Testing nine moments of four fermion modes

The c are fermion operators, and n = c†c. Does any state have these means?
  (a) ⟨n₁⟩ = 0.1, ⟨n₂⟩ = 0.5, ⟨n₃⟩ = 0.9, ⟨n₁n₂⟩ = 0.1, ⟨n₁n₃⟩ = 0, ⟨n₂n₃⟩ = 0.4, ⟨n₁c†₂c₄⟩ = 0, ⟨n₂c†₁c₃⟩ = 0.2, ⟨c†₁c†₄c₃c₂⟩ = −0.2
  (b) ⟨n₁⟩ = 0.3, ⟨n₂⟩ = 0.15, ⟨n₃⟩ = 0.35, ⟨n₁n₂⟩ = 0.05, ⟨n₁n₃⟩ = 0, ⟨n₂n₃⟩ = 0.05, ⟨n₁c†₂c₄⟩ = −0.15, ⟨n₂c†₁c₃⟩ = 0.25, ⟨c†₁c†₄c₃c₂⟩ = −0.15
  (c) ⟨n₁⟩ = 0.35, ⟨n₂⟩ = 0.5, ⟨n₃⟩ = 0.55, ⟨n₁n₂⟩ = 0.3, ⟨n₁n₃⟩ = 0.05, ⟨n₂n₃⟩ = 0.45, ⟨n₁c†₂c₄⟩ = 0.2, ⟨n₂c†₁c₃⟩ = −0.3, ⟨c†₁c†₄c₃c₂⟩ = 0.3
  (d) ⟨n₁⟩ = 0.5, ⟨n₂⟩ = 0.6, ⟨n₃⟩ = 0.75, ⟨n₁n₂⟩ = 0.25, ⟨n₁n₃⟩ = 0, ⟨n₂n₃⟩ = 0.1, ⟨n₁c†₂c₄⟩ = −0.15, ⟨n₂c†₁c₃⟩ = 0, ⟨c†₁c†₄c₃c₂⟩ = 0.4

(a) For A = x₁·n₁c₂ + x₂·c†₁c₃c₂ + x₃·n₂c₄ + x₄·n₃c₄ with real x, every state has ⟨A†A + AA†⟩ = xᵀMx ≥ 0 (the T2 condition). Here Mᵢⱼ is the real part of ⟨Oᵢ†Oⱼ + OⱼOᵢ†⟩, for the operators O in A. The given means are real, so the adjoint of each operator has the same mean:
  M₁₁ = ⟨n₁⟩; M₁₂ = ⟨n₂c†₁c₃⟩; M₁₃ = −⟨n₁c†₂c₄⟩; M₁₄ = 0
  M₂₂ = ⟨n₁⟩ − ⟨n₁n₂⟩ − ⟨n₁n₃⟩ + ⟨n₂n₃⟩; M₂₃ = ⟨c†₁c†₄c₃c₂⟩; M₂₄ = ⟨c†₁c†₄c₃c₂⟩
  M₃₃ = ⟨n₂⟩; M₃₄ = ⟨n₂n₃⟩
  M₄₄ = ⟨n₃⟩
With the given numbers, M = [[0.1, 0.2, 0, 0], [0.2, 0.4, −0.2, −0.2], [0, −0.2, 0.5, 0.4], [0, −0.2, 0.4, 0.9]]. No principal 2 × 2 minor is negative. Completing squares,
  10xᵀMx = (x₁ + 2x₂)² + (1/5)(−2x₂ + 5x₃ + 4x₄)² + (1/145)(−2x₂ + 29x₄)² − (24/29)x₂².

The squared forms are independent, so a negative coefficient makes xᵀMx negative for some x, and no state has these means. For example, A = 3n₁c₂ − n₂c₄ − 2c†₁c₃c₂ demands 13⟨n₁⟩ + ⟨n₂⟩ − 4⟨n₁n₂⟩ − 4⟨n₁n₃⟩ + 4⟨n₂n₃⟩ + 6⟨n₁c†₂c₄⟩ − 12⟨n₂c†₁c₃⟩ + 4⟨c†₁c†₄c₃c₂⟩ ≥ 0, but 13·0.1 + 0.5 − 4·0.1 + 4·0.4 − 12·0.2 + 4·(−0.2) = −0.2.

(b) With the given numbers, M = [[0.3, 0.25, 0.15, 0], [0.25, 0.3, −0.15, −0.15], [0.15, −0.15, 0.15, 0.05], [0, −0.15, 0.05, 0.35]]. Completing squares,
  20xᵀMx = (1/6)(6x₁ + 5x₂ + 3x₃)² + (1/6)(−11x₂ + 3x₃ + 2x₄)² + (1/57)(2x₂ + 19x₄)² − (1049/57)x₂².

No state has these means: A = n₁c₂ − n₂c₄ − c†₁c₃c₂ demands 2⟨n₁⟩ + ⟨n₂⟩ − ⟨n₁n₂⟩ − ⟨n₁n₃⟩ + ⟨n₂n₃⟩ + 2⟨n₁c†₂c₄⟩ − 2⟨n₂c†₁c₃⟩ + 2⟨c†₁c†₄c₃c₂⟩ ≥ 0, but 2·0.3 + 0.15 − 0.05 + 0.05 + 2·(−0.15) − 2·0.25 + 2·(−0.15) = −0.35.

(c) With the given numbers, M = [[0.35, −0.3, −0.2, 0], [−0.3, 0.45, 0.3, 0.3], [−0.2, 0.3, 0.5, 0.45], [0, 0.3, 0.45, 0.55]]. Completing squares,
  20xᵀMx = (1/7)(7x₁ − 6x₂ − 4x₃)² + (3/14)(2x₂ + 6x₃ + 7x₄)² + 3(x₂ + x₄)² − (5/2)x₄².

No state has these means: A = n₁c₂ + n₂c₄ − n₃c₄ + c†₁c₃c₂ demands 2⟨n₁⟩ + ⟨n₂⟩ + ⟨n₃⟩ − ⟨n₁n₂⟩ − ⟨n₁n₃⟩ − ⟨n₂n₃⟩ − 2⟨n₁c†₂c₄⟩ + 2⟨n₂c†₁c₃⟩ ≥ 0, but 2·0.35 + 0.5 + 0.55 − 0.3 − 0.05 − 0.45 − 2·0.2 + 2·(−0.3) = −0.05.

(d) With the given numbers, M = [[0.5, 0, 0.15, 0], [0, 0.35, 0.4, 0.4], [0.15, 0.4, 0.6, 0.1], [0, 0.4, 0.1, 0.75]]. Completing squares,
  20xᵀMx = (1/10)(10x₁ + 3x₃)² + (1/7)(7x₂ + 8x₃ + 8x₄)² + (1/287)(−50x₃ + 41x₄)² − (2769/410)x₃².

No state has these means: A = −n₂c₄ − n₃c₄ + 2c†₁c₃c₂ demands 4⟨n₁⟩ + ⟨n₂⟩ + ⟨n₃⟩ − 4⟨n₁n₂⟩ − 4⟨n₁n₃⟩ + 6⟨n₂n₃⟩ − 8⟨c†₁c†₄c₃c₂⟩ ≥ 0, but 4·0.5 + 0.6 + 0.75 − 4·0.25 + 6·0.1 − 8·0.4 = −0.25.